Bounds from closed walks for the Hubbard model on the two-leg ladder at n = 1

Spin-½ electrons move on an infinite one-dimensional lattice with sites A and B in each cell. Each cell's bonds, with the far end's cell offset in brackets, are of two types:
  α (legs): A–A(1), B–B(1), with t = 1
  β (rungs): A–B, with t = 0.5
Each site has three bonds.

  H = −Σ_bonds t T_ij + Σ_sites U d_i,

with T_ij = Σ_σ (c†_iσ c_jσ + h.c.), n_i = n_i↑ + n_i↓ and d_i = n_i↑ n_i↓. Here U = 6. There is n = 1 electron per site, and e is the ground-state energy per site. What do closed walks prove about e and ⟨d⟩?

Bounds are rounded outwards (lower ones down, upper ones up). Gaps come from the printed bounds, as does the percentage after “at least”, which is rounded down.

The Langer–Mattis bound. The lattice is bipartite, so averaging over particle–hole conjugation makes every ⟨n_iσ⟩ = ½. Then b_iσ = (2n_i,−σ − 1)c_iσ has {b, b†} = 1 and ⟨{c, b†}⟩ = 0, so c and b obey Pauli's principle as two orbitals would. Since d = (c†b + b†c)/4 + n_σ/2, H is quadratic in them apart from U/4 per site, and a level ε of the hopping matrix gives the block [[ε, 0.75], [0.75, 0]] for each spin. Filling the negative levels gives
  e ≥ 1.5 − avg √(ε² + 2.25),
where avg is the mean over that matrix's spectrum. The Fermi sea in a staggered magnetic field ±Δ has ⟨d_i⟩ = ¼ − m_i², m_i being its staggered shift of ⟨n_i↑⟩. With |U|m² ≥ 2Δm − Δ²/|U|,
  e ≤ 1.5 + Δ²/6 − avg √(ε² + Δ²).

At wave number k the levels solve ε² + (4 cos k)ε + 1.75 + 2 cos 2k = 0. Let w count the walks of j steps to each site, weighted by the product of their t. Then Σw², averaged over the start, is M_2j = avg ε^2j.
  From A (and likewise B), by j:
    1: 1 on A(−1), A(1); 0.5 on B. Σw² = 2.25.
    2: 2.25 on A; 1 on A(−2), B(−1), B(1), A(2). Σw² = 9.0625.
    3: 3.75 on A(−1), A(1); 3.125 on B; 1.5 on B(−2), B(2); 1 on A(−3), A(3). Σw² = 44.390625.
    4: 9.0625 on A; 6.5 on B(−1), B(1); 5.5 on A(−2), A(2); 2 on B(−3), B(3); 1 on A(−4), A(4). Σw² = 60705/256.
Carried on to j = 6, this gives M_2 = 2.25, M_4 = 9.0625, M_6 = 44.390625, M_8 = 60705/256, M_10 ≈ 1322.0 and M_12 ≈ 7548.1. Numbers marked ≈ are rounded from exact fractions, which the later steps use.

In x = ε², the square root has negative even derivatives and positive odd ones. So Gauss's quadrature overestimates its mean, and Radau's, with an extra node at x = 0, underestimates it.
  One Gauss node, at M_2: e ≥ 1.5 − √(2.25 + 2.25) ≥ −0.6214.
  One Radau node, at M_4/M_2 = 145/36 with weight M_2²/M_4 = 81/145, and Δ = 2.7: 1.5 + 1.215 − (64/145) × 2.7 − (81/145)√(145/36 + 7.29) gives e ≤ −0.3560.
More nodes are zeros of the orthogonal polynomials P_(j+1) = εP_j − a_j P_(j−1), with a_j = 2.25, 16/9, 71/36, 99/71, 385/284, 7384/4235. An equation with ≈ has rounded coefficients, and the nodes solve the exact one. Each sum is of weight × square root, and its bound is certified from unrounded values.
  Gauss, to M_6: 16x² − 96x + 71 = 0 at 0.86400 and 5.13600; 0.67556 × 1.76465 + 0.32444 × 2.71772 ≈ 2.07386, so e ≥ −0.5739.
  Radau, to M_8, Δ = 2.7: 1136x² − 8400x + 11421 = 0 at 1.795745 and 5.598621; 0.246564 × 2.700000 + 0.517557 × 3.014257 + 0.235879 × 3.590073 ≈ 3.072595, so e ≤ −0.3575.
  Gauss, to M_10: 64x³ − 560x² + 1164x − 385 = 0 at 0.40660, 2.55677 and 5.78663; 0.43957 × 1.62991 + 0.36278 × 2.19243 + 0.19765 × 2.83490 ≈ 2.07215, so e ≥ −0.5722.
  Radau, to M_12, Δ = 2.7: x³ − 10.494x² + 31.08x − 23.545 ≈ 0 at 1.16478, 3.42244 and 5.90635; 0.18357 × 2.70000 + 0.42749 × 2.90771 + 0.21948 × 3.27299 + 0.16946 × 3.63268 ≈ 3.07261, so e ≤ −0.3576.
Walks of 16, 24 or 32 steps give −0.5721 ≤ e ≤ −0.3576, in <0.1 s. By Radau's rule the lower formula is at most −0.5720.

Anderson's bound instead spreads one cell of H − μN over equivalent terms of an operator h on the sites A0 B0 A1 B1 A2 B2, numbered from 1, and takes its lowest level over all particle numbers. Sites are named by position, so B1 is site B of cell 1. The best weights, at μ = 3.44, round to
  h = −2(T_13 + T_24 + T_35 + T_46)/4 − 0.08(T_12 + T_56)/2 − 0.42 T_34 + 2.03(d_1 + d_2 + d_5 + d_6)/4 + 9.97(d_3 + d_4)/2 − 1.6(n_1 + n_2 + n_5 + n_6)/4 − 5.28(n_3 + n_4)/2.
With 0, 1, 2, … electrons the lowest levels are about 0.00, −3.24, −5.84, −6.65, −7.37, −7.72, −8.018, −8.014, −7.95, −7.53, −7.01, −4.70, −1.76. The proved minimum gives e ≥ [−8.0182 + 3.44 × 2]/2 = −0.5691.
Below, U varies, and the best bounds' gap is relative to |upper bound|.
U | Langer–Mattis | cluster | upper bound | gap
1.5 | −1.0189 | −1.1662 | −0.9385 | 8.6%
3 | −0.8196 | −0.9061 | −0.6372 | 29%
6 | −0.5721 | −0.5691 | −0.3576 | 59%
12 | −0.3415 | −0.2932 | −0.1852 | 58%
24 | −0.1826 | −0.1418 | −0.0934 | 52%
The cluster is better at U = 6, 12 and 24. At large U the two formulas tend to −4.5/|U| and −2.25/|U|.

At U = 6, a matrix-product state of bond dimension 100 improves the upper bound to −0.4410, so at least 38% of the gap between the two 32-step bounds lies on the upper side. Thus −0.5691 ≤ e ≤ −0.4410. The lower bound comes from the cluster, as worked above. Since e is concave in U with slope ⟨d⟩, the chord to U = 12 gives ⟨d⟩ ≥ (−0.2932 + 0.4410)/6 ≥ 0.024, and that to U = 3 gives ⟨d⟩ ≤ (−0.4410 + 0.8196)/3 ≤ 0.127. Uncertified, the lower formula's slope is 0.061, and the best trial state has 0.060.